Li²⁺ in a spherical cavity with a harmonic potential: Temple and Lehmann bounds

In atomic units, H = −½∇² − 3/r + 0.125r² acts in the 3D continuum region r < 2, with ψ = 0 at r = 2. Enclose E, the second level with ℓ = 0. Levels are counted within that sector.

Bounds, including intermediate ones, are rounded outwards (lower ones down, upper ones up). Gaps and percentages come from the printed numbers.

If E < ρ ≤ E₃, the third level, then (H − E)(H − ρ) ≥ 0. That gives Temple's E ≥ ⟨H⟩ − variance/(ρ − ⟨H⟩) whenever ⟨H⟩ < ρ. The term 0.125r² is at least 0. Removing the wall at r = 2 lowers every level, to the Coulomb level n = 3, so E₃ ≥ −3²/(2·3²) = −0.5000. A share 0.64 of the kinetic energy holds −3/r above its level n = 1, −4.5/0.64. The other 0.36 sees the empty cavity, whose third level exceeds 11.1, so E₃ ≥ 0.36·11.1 − 4.5/0.64 ≥ −3.036. The tangent 3/r ≤ (1/8)/r² + 18 turns the empty cavity's Bessel order 1/2 into 0. That function's third positive zero exceeds 8.653, so E₃ ≥ 8.653²/8 − 18 ≥ −8.641. For a higher floor, a polynomial with two nodes whose local energy Hψ/ψ is proved to exceed 5.86 shows that E₃ does too. Rounding down, take ρ = 5.8.

Put r = 2x and write the radial function as f(x). On 0 < x < 1,
  Hf = [−x f″ − 2f′ − (12 − 4x³)f]/(8x).
The measure is x² dx, and f needs f(1) = 0. The first three basis functions are
  f₁ = 1 − x,  Hf₁ = −(5/4)/x + 3/2 + ½x² − ½x³
  f₂ = x − x²,  Hf₂ = −(1/4)/x − 3/4 + (3/2)x + ½x³ − ½x⁴
  f₃ = x² − x³,  Hf₃ = −3/4 + (3/2)x² + ½x⁴ − ½x⁵
i, j | ⟨fᵢ, fⱼ⟩ | ⟨fᵢ, Hfⱼ⟩ | ⟨Hfᵢ, Hfⱼ⟩
1, 1 | 1/30 | −11/140 | 2147/5040
1, 2 | 1/60 | −11/420 | 1543/10080
2, 2 | 1/105 | −2/315 | 4219/55440
1, 3 | 1/105 | −53/5040 | 4153/55440
2, 3 | 1/168 | −1/2520 | 4351/73920
3, 3 | 1/252 | 31/11088 | 10009/160160

The 2×2 secular equation 21ε² + 46ε − 99 = 0 has roots −3.5270 and 1.3366 (rounded up), so E ≤ 1.3366. Lehmann's vector, which maximizes the Temple bound, is near
  f = f₁ − 3f₂ = 1 − 4x + 3x²,
  Hf = −(1/2)/x + 15/4 − (9/2)x + ½x² − 2x³ + (3/2)x⁴,
with ⟨H⟩ = 9/8 ≈ 1.125 and variance 8.838. Subtracting 8.838/4.675 ≈ 1.890 gives E ≥ −0.77.
The 3×3 secular equation 198ε³ − 789ε² − 6243ε + 2387 = 0 has roots −4.2018, 0.36691 and 7.8199 (rounded up), so E ≤ 0.36691. Lehmann's vector is near
  f = 2f₁ − 8f₂ + 5f₃ = 2 − 10x + 13x² − 5x³,
  Hf = −(1/2)/x + 21/4 − 12x + (17/2)x² − 5x³ + (13/2)x⁴ − (5/2)x⁵,
with ⟨H⟩ = 487/1276 ≈ 0.38166 and variance 1.0552. Subtracting 1.0552/5.4183 ≈ 0.19475 gives E ≥ 0.186.

More polynomials close the gap, which is given relative to Δ = E₃ − E ≈ 5.58:
functions | Ritz upper | Temple with Ritz's vector | Lehmann lower | gap/Δ | seconds
2 | 1.4 | −1.4 | −0.8 | 0.39 | 0.003
3 | 0.37 | −0.02 | 0.20 | 0.030 | 0.008
4 | 0.2911 | 0.2774 | 0.2863 | 8.6e-4 | 0.004
5 | 0.28986004 | 0.28985594 | 0.28985937 | 1.2e-7 | 0.007
7 | 0.28985994 | 0.28985945 | 0.28985975 | 3.4e-8 | 0.009

The lower bound that each floor gives, with three functions:
floor | ρ | Lehmann
free atom | −0.5 | no bound
shared kinetic energy | −3.036 | no bound
inverse-square tangent | −8.641 | no bound
local energy | 5.86 | 0.209
At ρ = 5.8, raising the lower bound from 0.20 to 0.28985975 closes 53% of the 3-function gap.

Local-energy bounds on the lowest level at four values of ℓ:
ℓ | lower | upper
0 | −4.4539 | −4.4538
1 | −0.3555 | −0.3554
2 | 1.8211 | 1.8212
3 | 4.0243 | 4.0244
So E lies above the lowest levels of ℓ = 0 and 1, and below every level of ℓ = 2 and 3.